Rotating before bounding: nine Pauli strings on four qubits

Each site has a spin ½ with Pauli matrices X, Y, Z, and a string is a product of these. Enclose the lowest eigenvalue E₀ of
  (a) H = −2Z₁ + 4Z₄ − 3X₁X₄ + 4Z₂Z₃ + 3Y₂Y₄ − 2Z₁Z₂X₃ − 2Z₁X₂Z₄ − 4X₁X₂Y₄ − 4X₁X₃X₄
  (b) H = Z₁ − 2Z₄ − X₁X₄ + Z₂Z₃ − Y₂Y₄ − Z₁Z₂X₃ − Z₁X₂Z₄ − 2X₁X₂Y₄ + X₁X₃X₄

Bounds, including intermediate ones, are rounded outwards (lower ones down, upper ones up). Percentages come from the rounded numbers as printed.

(a) A sum Σ aP of mutually anticommuting strings squares to Σ a², so it is at least −√(Σ a²). Splitting the terms into such groups,
  −2Z₁ − 3X₁X₄ ≥ −√(4 + 9) = −√13
  −2Z₁Z₂X₃ + 4Z₂Z₃ − 2Z₁X₂Z₄ ≥ −√(4 + 16 + 4) = −2√6
  −4X₁X₃X₄ + 4Z₄ − 4X₁X₂Y₄ + 3Y₂Y₄ ≥ −√(16 + 16 + 16 + 9) = −√57
and E₀ ≥ −2√6 − √13 − √57 ≥ −16.0544.

A unitary U = exp(iθG/2) keeps the spectrum but changes this bound, so G and θ can be chosen to improve it. A string P that anticommutes with G becomes U†PU = cP + i·sPG, where c = cos θ and s = sin θ. G = X₂X₃Z₄ with c = 0.6, s = −0.8 sends
  −3X₁X₄ → −1.8X₁X₄ + 2.4X₁X₂X₃Y₄, −2Z₁Z₂X₃ → −1.2Z₁Z₂X₃ − 1.6Z₁Y₂Z₄, −4X₁X₂Y₄ → −2.4X₁X₂Y₄ − 3.2X₁X₃X₄, −4X₁X₃X₄ → −2.4X₁X₃X₄ + 3.2X₁X₂Y₄
and gives H′ = −2Z₁ + 4Z₄ − 1.8X₁X₄ + 2.4X₁X₂X₃Y₄ + 4Z₂Z₃ + 3Y₂Y₄ − 1.2Z₁Z₂X₃ − 1.6Z₁Y₂Z₄ − 2Z₁X₂Z₄ + 0.8X₁X₂Y₄ − 5.6X₁X₃X₄.

Grouping again,
  −2Z₁ − 1.8X₁X₄ + 0.8X₁X₂Y₄ ≥ −2.808
  −1.2Z₁Z₂X₃ + 4Z₂Z₃ − 2Z₁X₂Z₄ − 1.6Z₁Y₂Z₄ ≥ −4.899
  −5.6X₁X₃X₄ + 4Z₄ + 3Y₂Y₄ + 2.4X₁X₂X₃Y₄ ≥ −7.882
so E₀ ≥ −15.589.

For an upper bound, use the original H and take these blocks side by side (unnormalized, with Z = 1 on ↑):
  5|↑↓⟩ + (2 + i)|↓↑⟩ on sites 1 and 4, with ⟨Z₁⟩ = ⟨X₁X₄⟩ = 2/3, ⟨Y₄⟩ = 0, ⟨Z₄⟩ = −2/3, ⟨X₁Y₄⟩ = −1/3, ⟨Z₁Z₄⟩ = −1
  3|↑↑⟩ + 6|↑↓⟩ − 4|↓↑⟩ − 2|↓↓⟩ on sites 2 and 3, with ⟨X₂⟩ = −48/65, ⟨Y₂⟩ = 0, ⟨X₃⟩ = 4/5, ⟨Z₂X₃⟩ = 4/13, ⟨Z₂Z₃⟩ = −3/5
A term's mean is the product of its parts' means in the blocks. This gives ⟨H⟩ = −2·(2/3) + 4·(−2/3) − 3·(2/3) + 4·(−3/5) − 2·(2/3)·(4/13) − 2·(−1)·(−48/65) − 4·(−1/3)·(−48/65) − 4·(2/3)·(4/5) = −2614/195 ≤ −13.4051.

Hence −15.589 ≤ E₀ ≤ −13.4051, a gap of 16% of the trial energy's depth below the spectrum's mean (at 0). Numerically (uncertified) E₀ ≈ −14.3800, so the lower bound has 55% of the slack.

(b) Grouping the terms,
  Z₁ − X₁X₄ ≥ −√(1 + 1) = −√2
  −Z₁Z₂X₃ + Z₂Z₃ − Z₁X₂Z₄ ≥ −√(1 + 1 + 1) = −√3
  X₁X₃X₄ − 2Z₄ − 2X₁X₂Y₄ − Y₂Y₄ ≥ −√(1 + 4 + 4 + 1) = −√10
and E₀ ≥ −√2 − √3 − √10 ≥ −6.3086.

G = X₂X₃Z₄ with c = 0.96, s = −0.28 sends
  −X₁X₄ → −0.96X₁X₄ + 0.28X₁X₂X₃Y₄, −Z₁Z₂X₃ → −0.96Z₁Z₂X₃ − 0.28Z₁Y₂Z₄, −2X₁X₂Y₄ → −1.92X₁X₂Y₄ − 0.56X₁X₃X₄, X₁X₃X₄ → 0.96X₁X₃X₄ − 0.28X₁X₂Y₄
and gives H′ = Z₁ − 2Z₄ − 0.96X₁X₄ + 0.28X₁X₂X₃Y₄ + Z₂Z₃ − Y₂Y₄ − 0.96Z₁Z₂X₃ − 0.28Z₁Y₂Z₄ − Z₁X₂Z₄ − 2.2X₁X₂Y₄ + 0.4X₁X₃X₄.

Grouping again,
  Z₁ + 0.4X₁X₃X₄ + 0.28X₁X₂X₃Y₄ ≥ −1.113
  −0.96Z₁Z₂X₃ + Z₂Z₃ − Z₁X₂Z₄ − 0.28Z₁Y₂Z₄ ≥ −1.733
  −0.96X₁X₄ − 2Z₄ − 2.2X₁X₂Y₄ − Y₂Y₄ ≥ −3.281
so E₀ ≥ −6.127.

For an upper bound, use the original H and take these blocks side by side:
  (1 − i)|↑↑↓⟩ + (−1 + 2i)|↑↓↓⟩ + 7|↓↑↑⟩ − |↓↑↓⟩ − 3|↓↓↑⟩ − |↓↓↓⟩ on sites 1, 2 and 4, with ⟨Z₁⟩ = −53/67, ⟨Z₂⟩ = 37/67, ⟨Z₄⟩ = 49/67, ⟨X₁X₄⟩ = ⟨Y₂Y₄⟩ = 20/67, ⟨Z₁Z₂⟩ = −43/67, ⟨X₁X₂Y₄⟩ = 34/67, ⟨Z₁X₂Z₄⟩ = 50/67
  |↑⟩ − 2|↓⟩ on site 3, with ⟨X₃⟩ = −4/5, ⟨Z₃⟩ = −3/5
This gives ⟨H⟩ = −53/67 − 2·(49/67) − 20/67 + (37/67)·(−3/5) − 20/67 − (−43/67)·(−4/5) − 50/67 − 2·(34/67) + (20/67)·(−4/5) = −1908/335 ≤ −5.6955.

Hence −6.127 ≤ E₀ ≤ −5.6955, a gap of 7.6% of the trial energy's depth below the spectrum's mean (at 0). Numerically E₀ ≈ −5.8407, so the lower bound has 66% of the slack.